Anisotropic two-mode Rabi model: which of two sectors lies lower

A doublet (σz = ±1, σ₊ = σ₋† = |↑⟩⟨↓|) couples to untruncated oscillators a and b. In units of a's quantum,
H = a†a + 1.5b†b + 0.25σz + 0.2(abσ₊ + a†b†σ₋) + 0.3(a†b†σ₊ + abσ₋).
E₁ is the lowest energy among the states that H connects to |0,0,↓⟩ (no quanta in a, none in b), and E₂ the same for |1,0,↓⟩. Enclose E₂ − E₁.

Bounds are rounded outwards (lower ones down, upper ones up), and pivots are rounded down. Gaps come from the printed numbers.

First sector. abσ₊ annihilates |0,0,↓⟩, and a†b†σ₊ and a†b†σ₋ alternately generate |0,0,↓⟩, |1,1,↑⟩, |2,2,↓⟩, |3,3,↑⟩, |4,4,↓⟩, …. In this chain d(n) = ⟨n|H|n⟩ and β(n) = ⟨n−1|H|n⟩², counting sites from 0.
|2j,2j,↓⟩: d(2j) = 2j + 1.5(2j) − 0.25 = 5j − 0.25, β(2j) = 0.04(2j)².
|2j+1,2j+1,↑⟩: d(2j+1) = (2j+1) + 1.5(2j+1) + 0.25 = 5j + 2.75, β(2j+1) = 0.09(2j+1)².
Thus d = −0.25, 2.75, 4.75, 7.75, 9.75, 12.75, 14.75, 17.75, … and β = 0, 0.09, 0.16, 0.81, 0.64, 2.25, 1.44, 4.41, ….

Second sector. abσ₊ annihilates |1,0,↓⟩, and a†b†σ₊ and a†b†σ₋ alternately generate |1,0,↓⟩, |2,1,↑⟩, |3,2,↓⟩, |4,3,↑⟩, |5,4,↓⟩, ….
|2j+1,2j,↓⟩: d(2j) = (2j+1) + 1.5(2j) − 0.25 = 5j + 0.75, β(2j) = 0.04(2j+1)(2j).
|2j+2,2j+1,↑⟩: d(2j+1) = (2j+2) + 1.5(2j+1) + 0.25 = 5j + 3.75, β(2j+1) = 0.09(2j+2)(2j+1).
Thus d = 0.75, 3.75, 5.75, 8.75, 10.75, 13.75, 15.75, 18.75, … and β = 0, 0.18, 0.24, 1.08, 0.8, 2.7, 1.68, 5.04, ….

In the first sector, ψ = (10, −1) has Σψ² = 101 and Σdψ² = −25 + 2.75 = −22.25, and the links subtract 2(10√0.09) ≥ 6, so ⟨H⟩ ≤ (−22.25 − 6)/101 ≤ −0.279. For any weight q > 0, a link can lower the energy by at most qψ(n)² + (β/q)ψ(n−1)², by a completed square. So H ≥ diag R, with R(n) = d(n) − q(n) − β(n+1)/q(n+1) and q(0) = 0. In the second sector, q(2j) = 1.6(2j+1) and q(2j+1) = 1.6(2j+2) give, for n ≥ 1,
R(2j) = 5j + 0.75 − 1.6(2j+1) − 0.05625(2j+1) = 1.6875j − 0.90625,
R(2j+1) = 5j + 3.75 − 1.6(2j+2) − 0.025(2j+2) = 1.75j + 0.5.
Beyond site 3, R(n) ≥ R(4) = 2.46875 ≥ x = 0.689, so there the pivots of H − x, eliminated inwards by p(n) = d(n) − x − β(n+1)/p(n+1), are at least q(n). From q(4) = 8, rounding down:
p(3): 8.061 − 0.8/8 → 7.961
p(2): 5.061 − 1.08/7.961 → 4.925
p(1): 3.061 − 0.24/4.925 → 3.012
p(0): 0.061 − 0.18/3.012 → 0.001
All are positive, so E₂ ≥ 0.689 > −0.279 ≥ E₁.

Conversely, for E₂, ψ = (20, −3) has Σψ² = 409 and Σdψ² = 300 + 33.75 = 333.75, and the links subtract 2(60√0.18) ≥ 50.91, so ⟨H⟩ ≤ (333.75 − 50.91)/409 ≤ 0.692. For E₁, q(2j) = 2(2j) and q(2j+1) = 2(2j+1) give
R(2j) = 5j − 0.25 − 2(2j) − 0.045(2j+1) = 0.91j − 0.295,
R(2j+1) = 5j + 2.75 − 2(2j+1) − 0.02(2j+2) = 0.96j + 0.71.
Beyond site 3, R(n) ≥ R(4) = 1.525 ≥ x = −0.282, and from q(4) = 8:
p(3): 8.032 − 0.64/8 → 7.952
p(2): 5.032 − 0.81/7.952 → 4.93
p(1): 3.032 − 0.16/4.93 → 2.999
p(0): 0.032 − 0.09/2.999 → 0.001
Hence 0.968 ≤ E₂ − E₁ ≤ 0.692 + 0.282 = 0.974.

With more digits, and the two gaps' sum relative to the splitting of about 0.970:
last site kept | E₁ | E₂ | both gaps/splitting | decided | time
1 | [−0.28010, −0.27970] | [0.69019, 0.69116] | 0.0014 | yes | 6 ms
2 | [−0.2800267, −0.2800179] | [0.690213, 0.690246] | 4.3e-5 | yes | 6 ms
3 | [−0.280024442, −0.280024375] | [0.69021999, 0.69022032] | 4.1e-7 | yes | 7 ms
So 0.97024436 ≤ E₂ − E₁ ≤ 0.97024477 from the last row, against 1 without the coupling. The last row's upper states have ⟨a†a⟩ ≈ 0.0100, ⟨b†b⟩ ≈ 0.0100 and ⟨σz⟩ ≈ −0.980, against ⟨a†a⟩ ≈ 1.02, ⟨b†b⟩ ≈ 0.0199 and ⟨σz⟩ ≈ −0.961 (uncertified).

With the couplings scaled by λ:
λ | E₂ − E₁
0.25 | [0.998, 0.999]
0.5 | [0.992, 0.993]
0.75 | [0.983, 0.984]
1 | [0.970, 0.971]
1.25 | [0.953, 0.954]
1.5 | [0.933, 0.934]
2 | [0.883, 0.884]